The kinetic energy of HSK from density matrices under an energy cap

HSK lies in the yz plane, with z pointing from S to K and H on the +y side. It has S–H = 1.36 Å, S–K = 2.84 Å and ∠HSK = 94°. Ĥ is the Coulomb Hamiltonian of 8 electrons (28 more are frozen) in 8 orbitals: 12a′² 13a′² 14a′² 4a″² of Hartree–Fock (RHF) in def2-TZVP, and the span of their 4 most occupied MP2 natural virtuals. Its rounded integrals define a finite-basis problem, not the continuum one. Energies are in mEh, with totals counted from E(RHF) = −997.316 Eh. The Fock levels are 12a′ −810 (75% on S), 13a′ −420 (69% on S), 14a′ −275 (96% on S), 4a″ −264 (97% on S), 15a′ 432 (51% on S), 5a″ 606, 16a′ 610 and 17a′ 666. Percentages are uncertified weights of orbitals on atoms and, below, of vectors in excitations i → a of the RHF determinant (only the largest are listed).

ψ is the lowest of 924 ¹A′ states (in Cs), and A is the kinetic energy, ½Σp² over the 8 active electrons (in Eh). Operators are projected on these states. Enclose ⟨A⟩ in ψ by semidefinite programs over the 616 elements of the one- and two-electron density matrices, given the electron number N, the spin S and an upper bound U on the energy. Bounds are rounded outwards. Widths are taken from the printed bounds; other table entries, intermediate steps and diagnostics use unrounded values.

The one-electron matrix of A has the rounded eigenvalues 0.81, 0.83, 0.96, 1.47, 2.22, 2.31, 2.36, 2.53. Filling the unrounded ones from either end with 4 pairs gives A₋ = 8.1 ≤ A ≤ A₊ = 18.9. Shell by shell, RHF gives 2×2.139 (12a′) + 2×1.439 (13a′) + 2×1.620 (14a′) + 2×1.492 (4a″) ≈ 13.38. Every state has ⟨O†O⟩ ≥ 0 for O ~ aa (D), a†a† (Q) and a†a (G), and ⟨O†O + OO†⟩ ≥ 0 for aaa (T1). For O ~ a†a that keep its spin and spatial symmetry, the eigenstate ψ also obeys 16 Brillouin equations ⟨[Ĥ, O]⟩ = 0 (B) and, being the lowest, stability, ⟨[O†, [Ĥ, O]]⟩ ≥ 0 (St). So ⟨A⟩ lies between the extremes of A over all density matrices that pass these tests and have ⟨Ĥ⟩ ≤ U; no gap is needed. With U = −69.49, from full CI, verified dual solutions give these intervals, whose widths are in units of 0.0241, the distance from RHF's 13.3800 to the uncertified true 13.4041:
conditions | largest block | seconds | energy ≥ | ⟨A⟩ | width
D and occupations ≤ 2 | 24 | 1.1 | −2183 | [9.6, 17.9] | 340
DQ | 24 | 1.4 | −355 | [11.8, 15.2] | 140
DQG | 40 | 3.2 | −86 | [12.96, 13.84] | 37
DQG + B | 40 | 3.1 | −86 | [13.32, 13.49] | 7.1
DQG + T1 | 94 | 12 | −75.0 | [13.14, 13.67] | 22
DQG + T1 + B | 94 | 11 | −75.0 | [13.363, 13.449] | 3.6

B removes 81% of the DQG width. It cannot raise the energy bound, since the relaxed set is closed under orbital rotations. T1 takes the distance from that bound to U from 16.51 to 5.51, for which a square-root law predicts a width of 0.88×√(5.51/16.51) ≈ 0.51; it is 0.53. Keeping occupations between 0 and 2, DQG + B gives [13.31, 13.52] without D, [13.30, 13.53] without Q and [12.8, 14.3] without G.

On states of this N and S, with the squares O†O sorted by O's spin, the DQG certificates read, with rounded multipliers, A − 12.96 ⪰ 0.0136(U − Ĥ) + squares, whose mean in ψ includes 51% from singlet G, 21% from triplet G and 11% from singlet D; and 13.84 − A ⪰ 0.0137(U − Ĥ) + squares, whose mean in ψ includes 51% from singlet G, 22% from triplet G and 9.4% from triplet D. DQG's extreme one-electron density matrices (uncertified) differ most in:
element | of A | at the minimum | in ψ | at the maximum
4a″–5a″ | 0.75 | −0.130 | −0.0003 | 0.121
14a′–16a′ | 0.68 | −0.116 | −0.013 | 0.084
12a′–15a′ | 0.42 | −0.060 | 0.006 | 0.067
13a′–15a′ | 0.5 | −0.027 | 0.018 | 0.073
The minimum has |⟨[Ĥ, O]⟩| = 210 for the rotation of 4a″ into 5a″, and a violated doublet T1 condition, led by a(4a″) a(4a″) a(5a″). The maximum has |⟨[Ĥ, O]⟩| = 210 for the rotation of 4a″ into 5a″, and a violated doublet T1 condition, led by a(4a″) a(4a″) a(5a″).

Looser caps give these intervals, beside the extremes over genuine states under the same cap:
cap U | all ¹A′ states (uncertified) | DQG | DQG + B | DQG + B + St
none | – | [8.1, 18.9] | [10.5, 16.4] | [11.8, 15.2]
0 (RHF) | [12.5, 14.3] | [12.4, 14.5] | [13.21, 13.65] | [13.21, 13.65]
−66.9 (CISD) | [13.23, 13.58] | [12.93, 13.88] | [13.31, 13.50] | [13.31, 13.50]
−69.49 (full CI) | [13.398, 13.410] | [12.96, 13.84] | [13.32, 13.49] | [13.32, 13.49]

Under the RHF and CISD caps, DQG + B gives a narrower interval than perfect knowledge of which density matrices belong to states would. With no cap, B and St leave 31% of DQG's interval, and B alone 55%. Every interval contains the RHF value, 13.38002, so the direction of the correlation shift is not decided.